Bounds on the spin states of a ligand-centred triangle of three spin-1 ions, with an extra electron

The cluster has eight orbitals and 11 electrons, with model parameters in eV:
- ions A, B and C: orbitals d₁ and d₂ at ε = −3; U = 3, J = 0.5
- ligand L: orbitals x and y at ε = −6; U = 3, J = 0.6
Each atom has Σ εᵢnᵢ + U Σ nᵢ↑nᵢ↓, plus Kanamori's (U − 5J/2)nᵢnⱼ − 2J Sᵢ·Sⱼ + J(c†ᵢ↑c†ᵢ↓cⱼ↓cⱼ↑ + h.c.) for each pair of its orbitals. The hopping −t Σσ (c†ᵢσ cⱼσ + h.c.) has t = 1 for A(d₁)–L(x); t = −0.5 for B(d₁)–L(x) and C(d₁)–L(x); t = 0.87 for B(d₁)–L(y); t = −0.87 for C(d₁)–L(y).

E(S) is this finite model's lowest energy with total spin S, measured from −23.5 eV, the rounded minimum without hopping. Which spin is lowest, and how much of the Hilbert space does a proof need?

Bounds are rounded outwards (lower ones down, upper ones up, after a tiny safety margin that can shift even round values). Unless stated otherwise, differences and percentages come from the printed numbers.

Write n(s) for an atom with n electrons and spin s. The atomic multiplets used below are
- A, B and C: 1(1/2) at −3; 2(1) at −4.5; 2(0) at −3.5 and −2.5; 3(1/2) at −2.5; 4(0) at 1
- L: 2(1) at −10.8; 2(0) at −9.6 and −8.4; 3(1/2) at −12; 4(0) at −12

Sort the states of spin S into classes by the multiplet on each atom, merging classes that differ by a symmetry of the bond pattern. If a state's parts have lengths xₖ, then ⟨H⟩ ≥ Σ fₖxₖ² − 2Σ τₖₗxₖxₗ, where fₖ is class k's atomic energy and τₖₗ, for l < k, is the norm of the hopping between two classes. So this comparison matrix's lowest eigenvalue bounds E(S) from below. H also conserves the parity of the electron count in each of {A(d₁), B(d₁), C(d₁), L(x), L(y)}, A(d₂), B(d₂) and C(d₂), so each parity sector can have its own matrix, and E(S) is at least the least of their bounds. Numerically a lowest state lies in (odd, even, odd, odd) for S = 1/2, (odd, odd, odd, even) for S = 3/2 and (even, odd, odd, odd) for S = 5/2. There the matrix has 25 classes for S = 1/2, 19 classes for S = 3/2 and three classes for S = 5/2, of which the table lists the main ones.

class | A B C L | f | τ to earlier rows, S = 1/2 | τ to earlier rows, S = 3/2 | τ to earlier rows, S = 5/2 | x² at the bound, S = 3/2 | true weight
1 | 3(1/2) 2(1) 2(1) 4(0) | 0 | – | – | – | 0.277 | 0.603
2 | 3(1/2) 2(1) 2(0) 4(0) | 1 | – | – | no such state | 0.118 | 0.045
3 | 3(1/2) 2(0) 2(0) 4(0) | 2 | – | no such state | no such state | – | –
4 | 3(1/2) 2(1) 2(0) 4(0) | 2 | – | – | no such state | 0.034 | 0.016
5 | 3(1/2) 3(1/2) 2(1) 3(1/2) | 2 | 1.42 to 1, 1.12 to 2, 1.00 to 4 | 1.42 to 1, 1.12 to 2, 1.00 to 4 | 1.74 to 1 | 0.357 | 0.251
6 | 3(1/2) 3(1/2) 2(0) 3(1/2) | 3 | 1.12 to 2, 1.58 to 3 | 1.23 to 2 | no such state | 0.039 | 0.009
7 | 3(1/2) 3(1/2) 1(1/2) 4(0) | 3.5 | 1.23 to 5, 0.710 to 6 | 1.23 to 5, 0.710 to 6 | no such state | 0.034 | 0.0004
8 | 4(0) 2(1) 2(1) 3(1/2) | 3.5 | 1.00 to 1 | 1.00 to 1 | no such state | 0.029 | 0.042
9 | 3(1/2) 3(1/2) 2(0) 3(1/2) | 4 | 1.12 to 4, 0.707 to 7 | 1.23 to 4, 0.710 to 7 | no such state | 0.011 | 0.003
10 | 4(0) 2(1) 2(0) 3(1/2) | 4.5 | 1.00 to 2 | 1.00 to 2 | no such state | 0.009 | 0.0003
11 | 3(1/2) 3(1/2) 3(1/2) 2(1) | 5.2 | 1.23 to 5, 1.42 to 6, 0.866 to 9 | 1.42 to 5, 1.12 to 6, 0.869 to 9 | 1.74 to 5 | 0.029 | 0.017
12 | 3(1/2) 3(1/2) 3(1/2) 2(0) | 6.4 | 1.23 to 5, 0.868 to 6, 0.500 to 9 | 1.23 to 5, 0.868 to 6, 0.502 to 9 | no such state | 0.014 | 0.0007
13 | 4(0) 3(1/2) 2(1) 2(1) | 6.7 | 1.00 to 5, 1.11 to 8, 0.869 to 10 | 1.00 to 5, 1.17 to 8, 0.869 to 10 | no such state | 0.013 | 0.003
14 | 3(1/2) 3(1/2) 3(1/2) 2(0) | 7.6 | 1.23 to 5, 0.868 to 6, 0.500 to 9 | 1.23 to 5, 0.868 to 6, 0.502 to 9 | no such state | 0.011 | <10⁻⁵
the rest | … | … | … | … | … | 0.025 | 0.010

With their entries unrounded, the whole matrices' lowest eigenvalues are at least −1.98704, −1.93293 and −1.13385. Next, keep all states below a cut in f. Alone they give an upper bound. Keeping their coupling to the rest, whose own block is replaced by floors from its comparison matrix, gives a lower bound. For S = 3/2 the cuts keep 12, 120, 300, 468 and 504 of 504 states. The last row is a verified diagonalization, and the others took 4.6 s in all.

method | E(1/2) | E(3/2) | E(5/2)
classes by charge alone | ≥ −2.24532 | ≥ −1.94627 | ≥ −1.37431
classes by multiplet | ≥ −2.49956 | ≥ −2.42074 | ≥ −1.37431
classes by multiplet and parity | ≥ −1.98833 | ≥ −1.93293 | ≥ −1.13385
cut at 1 eV | [−1.989, 0.001] | [−1.933, 0.001] | [−1.134, 0.001]
cut at 3 eV | [−1.873, −0.885] | [−1.416, −0.948] | [−1.134, −1.003]
cut at 6 eV | [−1.141, −1.008] | [−1.14369, −1.05483] | [−1.13385, −1.13384]
cut at 10 eV | [−1.12815, −1.12161] | [−1.13466, −1.12777] | [−1.13385, −1.13384]
cut at 16 eV | [−1.12786, −1.12785] | [−1.13466, −1.13465] | [−1.13385, −1.13384]
all states | [−1.127859, −1.127858] | [−1.134656, −1.134655] | [−1.133847, −1.133846]

For S = 3/2 the multiplet bound in the sector shown misses the last row's upper end by 0.798275 eV, or 70% of |E(3/2)|, which measures the gain from hopping. Making the true state's couplings between classes all negative accounts for 0.2% of the unrounded slack; that part is interference around loops of classes. Finer classes needn't help: for S = 1/2 and 3/2, splitting the charge classes by multiplet lowers the bound. The ground state is a quartet, and the sextet is 0.808 to 0.810 meV higher. Given its upper bound, the rows down to the cut at 10 eV already exclude the other spins shown. Comparing the bounds by multiplet and parity with each other would wrongly favour S = 1/2.

With every hopping scaled, the bound by multiplet and parity and a numerical eigenvector give these brackets.

factor | E(1/2) | E(3/2) | E(5/2) | width/|E(3/2)|
0.25 | [−0.0854, −0.0797] | [−0.0902, −0.0843] | [−0.09162, −0.09161] | 7.0%
0.5 | [−0.399, −0.308] | [−0.402, −0.316] | [−0.34161, −0.34160] | 27%
1.5 | [−4.247, −2.350] | [−4.046, −2.349] | [−2.12190, −2.12188] | 72%
2 | [−7.068, −4.207] | [−6.357, −3.789] | [−3.20102, −3.20100] | 68%